Conserved strings in an Ising model with transverse fields on some sites on a square with a triangular roof

Each site has a spin ½ with Pauli matrices X, Y, Z, and a string is a product of these. Find the lowest eigenvalue E₀, and the next, of
  (a) H = 3Z₁Z₂ + 3Z₁Z₄ − Z₁Z₅ + 3Z₂Z₃ − Z₂Z₅ + 3Z₃Z₄ − 3X₅
  (b) H = −2Z₁Z₂ − 4Z₁Z₄ − 4Z₁Z₅ − 4Z₂Z₃ − 4Z₂Z₅ − 4Z₃Z₄ − X₁ − 3X₃
  (c) H = −Z₁Z₂ − Z₁Z₄ − Z₁Z₅ − Z₂Z₃ − Z₂Z₅ − Z₃Z₄ − 3X₃
  (d) H = Z₁Z₂ + Z₁Z₄ + Z₁Z₅ + Z₂Z₃ + Z₂Z₅ + Z₃Z₄ − X₅

Lower bounds are rounded down. Percentages come from the rounded numbers as printed.

(a) A sum Σ aP of mutually anticommuting strings squares to Σ a², so it is at least −√(Σ a²). Splitting the terms into such groups,
  −3X₅ − Z₁Z₅ ≥ −√(9 + 1) = −√10
  3Z₁Z₂ + 3Z₂Z₃ + 3Z₁Z₄ + 3Z₃Z₄ − Z₂Z₅ ≥ −13 (term by term)
and E₀ ≥ −13 − √10 ≥ −16.1623.

The independent strings q₁ = Z₁Z₂, q₂ = Z₂Z₃ and q₃ = Z₁Z₄ commute with each other and with every term, so each can be set to ±1. Since Z₂Z₅ = q₁·Z₁Z₅, Z₁Z₂ = q₁, Z₁Z₄ = q₃, Z₂Z₃ = q₂, Z₃Z₄ = q₁q₂q₃,
  H = 3q₁ + 3q₃ + 3q₂ + 3q₁q₂q₃ + (−1 − q₁)Z₁Z₅ − 3X₅.
Here Z₁Z₅ and X₅ anticommute. In a sector their sum is traceless, and gives a square root with either sign.

Each row is a sector. Its lowest level is the constant, if any, minus the length of each vector of coefficients.
q₁ q₂ q₃ | constant | coefficients of Z₁Z₅, X₅ | lowest level
+ + + | 12 | (−2, −3) | 12 − √13 ≈ 8.394
+ + − | 0 | (−2, −3) | −√13 ≈ −3.606
+ − + | 0 | (−2, −3) | −√13 ≈ −3.606
+ − − | 0 | (−2, −3) | −√13 ≈ −3.606
− + + | 0 | (0, −3) | −3
− + − | 0 | (0, −3) | −3
− − + | 0 | (0, −3) | −3
− − − | −12 | (0, −3) | −15

Each choice of the q's and of the roots' signs holds two states. So E₀ = −15, with two states. The next level is −9, from a positive root in the row (− − −), and the gap is 6. The first bound was 7.7% too low.

(b) Grouping the terms,
  −X₁ − 4Z₁Z₄ ≥ −√(1 + 16) = −√17
  −3X₃ − 4Z₂Z₃ ≥ −√(9 + 16) = −5
  −2Z₁Z₂ − 4Z₃Z₄ − 4Z₁Z₅ − 4Z₂Z₅ ≥ −14 (term by term)
and E₀ ≥ −19 − √17 ≥ −23.1232.

The independent strings q₁ = Z₂Z₄ and q₂ = Z₂Z₅ commute with each other and with every term, so each can be set to ±1. Since Z₁Z₄ = q₁·Z₁Z₂, Z₁Z₅ = q₂·Z₁Z₂, Z₃Z₄ = q₁·Z₂Z₃, Z₂Z₅ = q₂,
  H = −4q₂ + (−2 − 4q₁ − 4q₂)Z₁Z₂ − X₁ + (−4 − 4q₁)Z₂Z₃ − 3X₃.
Here Z₁Z₂ and X₁ anticommute, and Z₂Z₃ and X₃ anticommute, while the two groups commute. In a sector both groups and their product are traceless, so each gives a square root with either sign.

q₁ q₂ | constant | coefficients of Z₁Z₂, X₁ | coefficients of Z₂Z₃, X₃ | lowest level
+ + | −4 | (−10, −1) | (−8, −3) | −4 − √73 − √101 ≈ −22.594
+ − | 4 | (−2, −1) | (−8, −3) | 4 − √5 − √73 ≈ −6.780
− + | −4 | (−2, −1) | (0, −3) | −7 − √5 ≈ −9.236
− − | 4 | (6, −1) | (0, −3) | 1 − √37 ≈ −5.083

Each choice of the q's and of the roots' signs holds two states. So E₀ = −4 − √73 − √101 ≈ −22.5939, with two states. The next level is −7 − √5, and the gap is −3 − √5 + √73 + √101 ≈ 13.3578. The first bound was 2.3% too low.

(c) Grouping the terms,
  −3X₃ − Z₂Z₃ ≥ −√(9 + 1) = −√10
  −Z₁Z₂ − Z₁Z₄ − Z₃Z₄ − Z₁Z₅ − Z₂Z₅ ≥ −5 (term by term)
and E₀ ≥ −5 − √10 ≥ −8.1623.

The independent strings q₁ = Z₁Z₂, q₂ = Z₁Z₄ and q₃ = Z₁Z₅ commute with each other and with every term, so each can be set to ±1. Since Z₃Z₄ = q₁q₂·Z₂Z₃, Z₁Z₂ = q₁, Z₁Z₄ = q₂, Z₁Z₅ = q₃, Z₂Z₅ = q₁q₃,
  H = −q₁ − q₂ − q₃ − q₁q₃ + (−1 − q₁q₂)Z₂Z₃ − 3X₃.
Here Z₂Z₃ and X₃ anticommute. In a sector their sum is traceless, and gives a square root with either sign.

q₁ q₂ q₃ | constant | coefficients of Z₂Z₃, X₃ | lowest level
+ + + | −4 | (−2, −3) | −4 − √13 ≈ −7.606
+ + − | 0 | (−2, −3) | −√13 ≈ −3.606
+ − + | −2 | (0, −3) | −5
+ − − | 2 | (0, −3) | −1
− + + | 0 | (0, −3) | −3
− + − | 0 | (0, −3) | −3
− − + | 2 | (−2, −3) | 2 − √13 ≈ −1.606
− − − | 2 | (−2, −3) | 2 − √13 ≈ −1.606

Each choice of the q's and of the roots' signs holds two states. So E₀ = −4 − √13 ≈ −7.6056, with two states. The next level is −5, and the gap is −1 + √13 ≈ 2.6056. The first bound was 7.3% too low.

(d) Grouping the terms,
  −X₅ + Z₁Z₅ ≥ −√(1 + 1) = −√2
  Z₁Z₂ + Z₂Z₃ + Z₁Z₄ + Z₃Z₄ + Z₂Z₅ ≥ −5 (term by term)
and E₀ ≥ −5 − √2 ≥ −6.4143.

The independent strings q₁ = Z₁Z₂, q₂ = Z₂Z₃ and q₃ = Z₁Z₄ commute with each other and with every term, so each can be set to ±1. Since Z₂Z₅ = q₁·Z₁Z₅, Z₁Z₂ = q₁, Z₁Z₄ = q₃, Z₂Z₃ = q₂, Z₃Z₄ = q₁q₂q₃,
  H = q₁ + q₃ + q₂ + q₁q₂q₃ + (1 + q₁)Z₁Z₅ − X₅.
Here Z₁Z₅ and X₅ anticommute. In a sector their sum is traceless, and gives a square root with either sign.

q₁ q₂ q₃ | constant | coefficients of Z₁Z₅, X₅ | lowest level
+ + + | 4 | (2, −1) | 4 − √5 ≈ 1.764
+ + − | 0 | (2, −1) | −√5 ≈ −2.236
+ − + | 0 | (2, −1) | −√5 ≈ −2.236
+ − − | 0 | (2, −1) | −√5 ≈ −2.236
− + + | 0 | (0, −1) | −1
− + − | 0 | (0, −1) | −1
− − + | 0 | (0, −1) | −1
− − − | −4 | (0, −1) | −5

Each choice of the q's and of the roots' signs holds two states. So E₀ = −5, with two states. The next level is −3, from a positive root in the row (− − −), and the gap is 2. The first bound was 28% too low.